Heat-bath dynamics of the paths of a 3-state Markov chain

A doubly infinite sequence of the letters a, b, c is a stationary Markov chain, whose transition matrix is [[2,0,2], [3,0,1], [2,2,0]]/4. At rate 1 each site is redrawn given all the others. Bound the generator's gap Δ in equilibrium.

All bounds are rounded outwards (lower ones down, upper ones up). The percentage width comes from the printed bounds.

Minus the generator is H = Σhᵢ, with projectors hᵢ = 1 − (conditional average over site i). In each context, with a dot for that site, the odds of a:b:c are
1:0:1 in a·a
3:0:1 in b·a
2:3:0 in c·a
2:1:0 in c·c
Elsewhere its value is forced.
The moves connect all fillings of 3 or more sites, so only constants are invariant.

H² is H plus anticommutators, and only nearby ones can be negative. They obey {hᵢ,hⱼ} ≥ −c(hᵢ + hⱼ), with c the largest canonical correlation below 1 between the two sites, given the rest. The leading cases, one for each nonzero value:
context | joint weights | c²
a··a | [[2,0,2], [0,0,0], [2,3,0]] | 11/20
a··c | [[2,0,0], [0,0,0], [2,1,0]] | 2²/(2·3·4·1) = 1/6
b··a | [[6,0,6], [0,0,0], [2,3,0]] | 23/40
b··c | [[6,0,0], [0,0,0], [2,1,0]] | 6²/(6·3·8·1) = 1/4
c··a | [[2,0,2], [3,0,1], [0,0,0]] | 4²/(4·4·5·3) = 1/15
So c ≤ 0.759: H² ≥ (1 − 2c)H has coefficient −0.518 and fails.

The transfer matrix on a, b, c is [[2,0,2], [3,0,1], [2,2,0]]/4. From (x − 1)(8x² + 4x + 1) = 0 its top eigenvalue is 1, with left vector (7, 2, 4) and right (1, 1, 1). So P(aa) = 7/26, P(ac) = 7/26, P(ba) = 3/26, P(bc) = 1/26, P(ca) = 2/13, P(cb) = 2/13.

Upper bounds. A test function Σₓe^(ikx)uₓ gives Δ ≤ f/S, its Dirichlet form over its variance, per site. Below, [w] is 1 where the string w occurs and 0 elsewhere. For u = [b] − [c] at k = π, f sums probability × rate × |change|² over one direction of each move that contributes: (b→a)a 3/26 × 2/5 × 1; (b→a)c 1/26 × 2/3 × 1; a(c→a)a 7/52 × 1/2 × 1; b(c→a)a 1/52 × 3/4 × 1. S is the Fourier sum of the covariances at all distances. The best few distinct bounds from each length of string, with k the best multiple of π/2 or π/3 for each u:
u | mean | covariance at distance 0, 1, … | k | S | f | Δ ≤
[b] | 2/13 | 22/169, −4/169, −3/676 | 2π/3 | 82/481 | 14/195 | 259/615
[c] | 4/13 | 36/169, −16/169, 7/338 | π | 28/65 | 17/208 | 85/448
[a] − [c] | 3/13 | 134/169, −35/169, 3/676 | π | 74/65 | 311/780 | 311/888
[b] − [c] | −2/13 | 74/169, −73/338, 9/169 | π | 62/65 | 479/3120 | 0.161
[ac] | 7/26 | 133/676, −49/676, −7/1352 | 2π/3 | 581/1924 | 29/312 | 0.308
[ba] | 3/26 | 69/676, −9/676, −9/676 | 2π/3 | 285/1924 | 63/1040 | 0.409
[bac] | 3/52 | 147/2704, −9/2704, −9/2704 | 2π/3 | 303/3848 | 3/80 | 0.477
[cba] | 3/26 | 69/676, −9/676, −9/676 | 2π/3 | 285/1924 | 63/1040 | 0.409
Optimizing u on 2, 3, 4, 5, 6 sites (3, 6, 12, 24, 48 parameters, 0.06 s) gives Δ ≤ 0.147, 0.1302, 0.12890, 0.12877, 0.12874 at k = 11π/12, 23π/24, 23π/24, 23π/24, 23π/24.

Lower bounds. Let εₘ be the least nonzero level of m consecutive terms with the worst fixed boundary. Terms more than 1 apart commute, so their products are ≥ 0, and ‖h‖ ≤ 1. Squaring the block and adding its translates, as Knabe did, then gives Δ ≥ (mεₘ − 1)/(m − 1). Gosset and Mozgunov's weights j(m + 1 − j) on the terms give (75/77)(ε₈ − 1/15) at m = 8. A semidefinite program also finds a γ for which H² − γH splits into positive m-term pieces and positive distant products, so Δ ≥ γ.
m | largest matrix | εₘ ≥ | that boundary | Knabe | Gosset–Mozgunov | unknowns in the program | γ | seconds
2 | 4 | 0.2417 | b…a | none | none | 4 | fails (≈ −0.24) | 0.02
3 | 8 | 0.1461 | a…a | none | none | 26 | 0.0736 | 0.05
4 | 16 | 0.1381 | a…c | none | none | 126 | 0.1195 | 0.09
5 | 32 | 0.1349 | a…a | none | none | 550 | 0.1260 | 0.3
6 | 64 | 0.1318 | a…a | none | 0.0255 | 2294 | 0.12813 | 5
7 | 128 | 0.1310 | a…a | none | 0.0476 | – | not run | 0.06
8 | 256 | 0.1301 | a…a | 0.00582 | 0.0617 | – | not run | 0.2

So 0.12813 ≤ Δ ≤ 0.12874, a width of 0.47% of the upper bound.